Effective mass along ∇x from the ground state's density, in a rectangular lattice with plane group p2mg

In the infinite continuum, H = −∇² + (∇²√ρ)/√ρ has ground state √ρ, where

ρ = 1 − 0.35 C₁ − 0.35 C₂ − 0.25 C₃
C₁ = cos y
C₂ = sin x sin y
C₃ = cos 2x

The coordinates are the phases of the reciprocal basis vectors, in which ∇² = ∂x² + 2∂y². For small k along ∇x the lowest band is φ|k|². Bound φ = m/m*, which is also a mean-field condensate's superfluid fraction at this density.

Bounds are rounded outwards (lower ones down, upper ones up). Percentages come from the printed numbers.

For periodic u, the state √ρ exp(iκ(x + u)) has energy κ²J, where J = ⟨ρ|∇(x + u)|²⟩ is a mean over the cell. The best u is exact to order κ², so φ = min J. Subdividing the cell proves 0.39 ≤ ρ ≤ 1.75, so φ ≥ 0.39. By Cauchy–Schwarz, any conserved current also gives a lower bound. A uniform one gives φ ≥ 1/⟨1/ρ⟩ ≥ 0.87, and straight streamlines (Leggett) the mean of each line's harmonic mean, φ ≥ 0.94. At fixed x, ρ averages to 1 − 0.25 cos 2x, so the best u(x) gives the harmonic mean of that, φ ≤ 0.969.

Any u has a residual r = ∇·ρ∇(x + u), and correcting it would lower J by exactly ⟨r (−∇·ρ∇)⁻¹ r⟩. Replacing ρ there by its extremes puts the minimum between J − R/0.39 and J − R/1.75, where R = ⟨r (−∇²)⁻¹ r⟩. These seven waves are needed, with −∇²f = tf:

wave | t | mean square
f₁ = cos x sin y | 3 | 1/4
f₂ = sin 2x | 4 | 1/2
f₃ = sin 2x cos y | 6 | 1/4
f₄ = cos x sin 2y | 9 | 1/4
f₅ = cos 3x sin y | 11 | 1/4
f₆ = sin 2x cos 2y | 12 | 1/4
f₇ = sin 4x | 16 | 1/2

∇x·∇C₁ = 0, ∇x·∇C₂ = f₁ and ∇x·∇C₃ = −2 f₂. So u = 0 has r = −0.35 f₁ + 0.5 f₂ and R = 0.35²×(1/4)/3 + 0.5²×(1/2)/4 ≈ 0.041458, giving 0.893 ≤ φ ≤ 0.977, which gains nothing from below. Next vary u in f₁ and f₂.

−∇·(C₁∇f₁) = (5/2) f₄
−∇·(C₂∇f₁) = (1/2) f₂ − (3/2) f₆
−∇·(C₃∇f₁) = (1/2) f₁ + (5/2) f₅
−∇·(C₁∇f₂) = 4 f₃
−∇·(C₂∇f₂) = f₁ − 3 f₅
−∇·(C₃∇f₂) = 4 f₇

With coefficients c₁ and c₂, J = 1 + 0.175 c₁ − 0.5 c₂ + 0.71875 c₁² − 0.175 c₁c₂ + 2 c₂². Near its minimum, u = −0.11 f₁ + 0.12 f₂ has J ≈ 0.96056 and
r = 0.00825 f₁ + 0.00075 f₂ + 0.168 f₃ − 0.09625 f₄ − 0.19475 f₅ + 0.05775 f₆ + 0.12 f₇.
Then R ≈ 0.00282 (its largest parts being 42% from f₃, 31% from f₅ and 16% from f₇), so 0.9533 ≤ φ ≤ 0.9590. The best u has the symmetry of ∇x·∇ρ, and all such waves up to a cutoff give:

symmetrized waves in u | J ≤ | φ ≥ | φ ≤ | width/(1 − φ) | time
2 with t ≤ 4 | 0.9606 | 0.9533 | 0.9590 | 13% | 0.7 ms
5 with t ≤ 11 | 0.9582 | 0.9565 | 0.9579 | 3.3% | 0.7 ms
11 with t ≤ 22 | 0.95748 | 0.95723 | 0.95743 | 0.47% | 0.7 ms
26 with t ≤ 51 | 0.9573707 | 0.9573659 | 0.9573696 | 0.0087% | 0.7 ms
58 with t ≤ 108 | 0.95736848 | 0.95736844 | 0.95736847 | 7.0×10⁻⁵% | 1 ms

So 1.04452990 ≤ m*/m ≤ 1.04452995. Second order in ρ − 1 gives 1 − 0.041458, which is provably too high, by about 2.8% of 1 − φ. Along ∇y, φ lies in [0.9134, 0.9135], so that direction is heavier.

Changing the modulation gives:

ρ | second order | certified φ
1 − 0.175 C₁ − 0.175 C₂ − 0.125 C₃ | 0.9896 | [0.9897, 0.9898]
1 + 0.175 C₁ + 0.175 C₂ + 0.125 C₃ | 0.9896 | [0.9891, 0.9892]
1 − 0.35 C₂ − 0.25 C₃ | 0.9585 | [0.9592, 0.9593]
1 − 0.35 C₁ − 0.25 C₃ | 0.9688 | [0.9667, 0.9668]
1 − 0.35 C₁ − 0.35 C₂ | 0.9898 | [0.9893, 0.9894]